Band bottom of a hexagonal array of antidots with plane group p31m

A particle in the infinite continuum has H = −∇²/(4π²) + V. The cell is spanned by two unit vectors 120° apart. With centres in fractional coordinates, V = 6 in discs of radius 0.16 centred at (1/3, 2/3) and (2/3, 1/3); V = 6 in discs of radius 0.12 centred at (0, 0.65), (0.35, 0.35) and (0.65, 0); and V = 0 elsewhere. Bound its least energy E₀.

Bounds are rounded outwards (lower ones down, upper ones up), and each term in a sum's upper bound is rounded up. Percentage widths come from the printed numbers.

The discs fill f = 2×π×0.16²/(√3/2) ≈ 0.18573 and 3×π×0.12²/(√3/2) ≈ 0.156712 of the cell. So ⟨V⟩ ≈ 2.0547, its variance is σ² ≈ 8.106, and 0 ≤ E₀ ≤ 2.06. Wave vectors are listed in the reciprocal basis, so exp(2πi G·r) is periodic for integers G = (h, j), and |G|² = (4/3)[h² + hj + j²]. The ground state is periodic, and every wave but the constant has kinetic energy t = |G|² ≥ 4/3. Temple's bound fails, since 4/3 doesn't exceed ⟨V⟩. Capping all those t at 4/3 lowers H to 4/3 + V minus 4/3 times the projector on the constant. So E is a lower bound if 4/3 + V − E is positive, with harmonic mean at least 4/3. At E = 0.39 that mean is 1/(0.18573/(4/3 + 5.61) + 0.156712/(4/3 + 5.61) + 0.657558/(4/3 − 0.39)) ≈ 1.340.

The Fourier coefficients are V(G) = Σ V f F S, where F = 2J₁(x)/x at x = 2π|G| × radius, and S is the mean of exp(−2πi G·r) over the centres. Let w sum |V(G)|² over a set of equivalent G, so that by Parseval the w total σ². Off the constant, H ≥ t, so by the Schur complement any E below 4/3 with Σ w/(t − E) ≤ ⟨V⟩ − E is a lower bound. Try E = −0.04, with F and w calculated from unrounded values:

G | count | t | x | F | S | w | w/(t + 0.04) ≤
(1, 0) | 6 | 4/3 | 1.16, 0.87 | 0.841, 0.908 | −0.5, −0.059 | 1.613 | 1.175
(1, 1) | 6 | 4 | 2.01, 1.51 | 0.573, 0.741 | 1, −0.495 + 0.856i | 2.656 | 0.658
(2, 0) | 6 | 16/3 | 2.32, 1.74 | 0.462, 0.666 | −0.5, 0.127 | 0.189 | 0.036
(2, 1) | 12 | 28/3 | 3.07, 2.30 | 0.203, 0.468 | −0.5, 0.018 − 0.150i | 0.186 | 0.020
(3, 0) | 6 | 12 | 3.48, 2.61 | 0.083, 0.358 | 1, 0.967 | 1.050 | 0.088
(2, 2) | 6 | 16 | 4.02, 3.02 | −0.037, 0.221 | 1, −0.476 − 0.830i | 0.296 | 0.019
(3, 1) | 12 | 52/3 | 4.19, 3.14 | −0.064, 0.182 | −0.5, −0.149 + 0.177i | 0.0122 | 0.001
(4, 0) | 6 | 64/3 | 4.64, 3.48 | −0.115, 0.083 | −0.5, −0.206 | 0.0138 | 0.001

The remaining 2.09, or 26% of σ², has t ≥ 76/3 and adds at most 0.083. The total, 2.081, is under ⟨V⟩ − E ≥ 2.094, so E₀ ≥ −0.04, which is worse than 0.39, and even than min V.

Now keep all waves below t = Λ, and write [g] for a function's matrix in them. Schur's bound subtracts ([V²] − [V]²)/(Λ − E) from [V]. Capping the kinetic energy at Λ replaces [V] by [1/(Λ + V − E)]⁻¹ − Λ + E, since a positive g is at least [1/g]⁻¹. Either way, E is a lower bound if t plus that matrix has no eigenvalue below E.

waves | Λ | Ritz (upper) | Schur | capped | width/(⟨V⟩ − E₀) | time
1 | 4/3 | 2.06 | −1.18 | 0.39 | 136% | 4 ms
7 | 4 | 1.09 | 0.20 | 0.69 | 33% | 5 ms
19 | 28/3 | 0.855 | 0.748 | 0.778 | 6.3% | 5 ms
73 | 28 | 0.834 | 0.813 | 0.816 | 1.5% | 19 ms
199 | 76 | 0.8286 | 0.8246 | 0.8248 | 0.31% | 0.1 s
595 | 676/3 | 0.82749 | 0.82675 | 0.82676 | 0.059% | 2.2 s

So 0.82676 ≤ E₀ ≤ 0.82749. From 73 waves on, the width falls about as Λ^−1.5. The Ritz state has kinetic energy 0.55, and 1.3% and 3.3% of its weight in the two sets of discs, which fill 19% and 16%.

Second-order perturbation theory has Σw/t ≈ 1.210 + 0.664 + 0.035 + 0.020 + 0.088 + 0.019 + 0.001 + 0.001, plus at most 0.083. Its energy, in [−0.07, 0.02], is provably too low.

At other strengths:

V scaled by | ⟨V⟩ | capped, one wave | E₀ from 199 waves
−1 | −2.05 | −5.20 | [−3.685, −3.668]
0.25 | 0.51 | 0.26 | [0.394, 0.396]
1 | 2.05 | 0.39 | [0.8248, 0.8286]
4 | 8.22 | 0.44 | [1.116, 1.134]